Diffusion coefficient of an exclusion process with longer or concerted jumps

Each site of an infinite chain is empty (0) or holds a particle (1). Strings of adjacent sites change at these rates:
0101 ⇌ 0011: 4 both ways
1100 ⇌ 1010: 4 both ways
1110 ⇌ 0111: 2 both ways
In equilibrium the sites are independent, and 0, 1 have probabilities 1/4, 3/4. Particles are conserved, so there is no gap: if nothing else is conserved, hydrodynamics predicts that a wave of small wave number k relaxes at the rate Dk². Bound the Green–Kubo coefficient D.

Bounds are rounded outwards (lower ones down, upper ones up). Percentages come from the printed bounds, and the one after “at least” is rounded down.

The density is 3/4, and the particle number's variance per site is χ = 3/16. By the Varadhan–Spohn formula, Dχ is the infimum of ΣPc(d + δG)². The sum is over the forward moves, of probability P, rate c and particle displacement d, and δG is the change in any weighted count G of local patterns. G = 0 gives Dχ ≤ (9/256)(4) + (9/256)(4) + (27/256)(2)(9) = 279/128, so D ≤ 93/8.

Upper bounds. Let N count a pattern, with * for any site. Scaling one count optimally removes b²/A, where b = ΣPc·d·δG and A = ΣPc·δG². For G = N(1*11) − N(11*1), the flux Pc, in units of 1/524288, splits by (d, δG) as (1, −1): 60480, (1, 0): 81792, (1, 1): 5184, (3, −2): 243, (3, −1): 9396, (3, 0): 91314, (3, 1): 9396, (3, 2): 243. The distinct gains from a pattern of up to 4 sites that contains no 0, alone or less its mirror image:
G | b | A | D ≤
N(1*11) | −27/512 | 0.2752 | 11.58
N(1*11) − N(11*1) | −27/256 | 675/4096 | 11.27

Lower bounds. Take other reversible rates a, of either sign, on the same moves, such that forward minus backward rates in a window equal h(window less its last site) − h(window less its first). Then ΣPa·δG = 0 for every G, and Cauchy–Schwarz gives Dχ ≥ (ΣPad)²/Σ(Pa²/c).
With each rule padded to 4 sites, take a = 1 for 1110→0111, and otherwise 0. Then h = [111], where brackets test a pattern. So Dχ ≥ (81/256)²/(27/512), and D ≥ 81/8.
With each rule padded to 6 sites, take a = −1 for 001010→000110, 1 for 001011→000111, −1 for 101010→100110, 1 for 101011→100111, −1 for 011000→010100, −1 for 011001→010101, 1 for 111000→110100, 1 for 111001→110101, 12 for 011100→001110, 14 for 011101→001111, 14 for 111100→101110, 16 for 111101→101111. Then h = −[**11*] + 2[**111] + [*1*1*] − 2[*1*11] − [*11**] + 14[*111*] + 2[*1111] − 2[1*111] − 2[11*1*] + 2[11*11] + 2[111**] − 2[111*1] + 2[1111*]. So Dχ ≥ (153/32)²/(12249/1024), and D ≥ 10.19.

Optimizing over all patterns, or all such rates, within a window:
sites | independent choices of a | D ≥ | D ≤ | seconds
2 | – | – | 11.63 | <0.01
3 | – | – | 11.63 | <0.01
4 | 1 | 10.12 | 11.27 | <0.01
5 | – | – | 11.27 | 0.01
6 | 2 | 10.19 | 11.25 | 0.06
7 | – | – | 11.232 | 0.2
8 | 5 | 10.94 | 11.228 | 1
10 | 14 | 11.136 | – | 1

So 11.136 ≤ D ≤ 11.228, a width of 0.82% of the upper bound. The uncorrelated estimate G = 0 is too high by at least 3.5%. With the same rates at other densities (a on 8 sites, G on 7):
density | bound from G = 0 | D ≥ | D ≤
1/4 | 2.625 | 1.994 | 2.147
1/2 | 6.500 | 5.200 | 5.742
9/10 | 15.30 | 15.16 | 15.22
27/28 | 17.02 | 16.99 | 17.00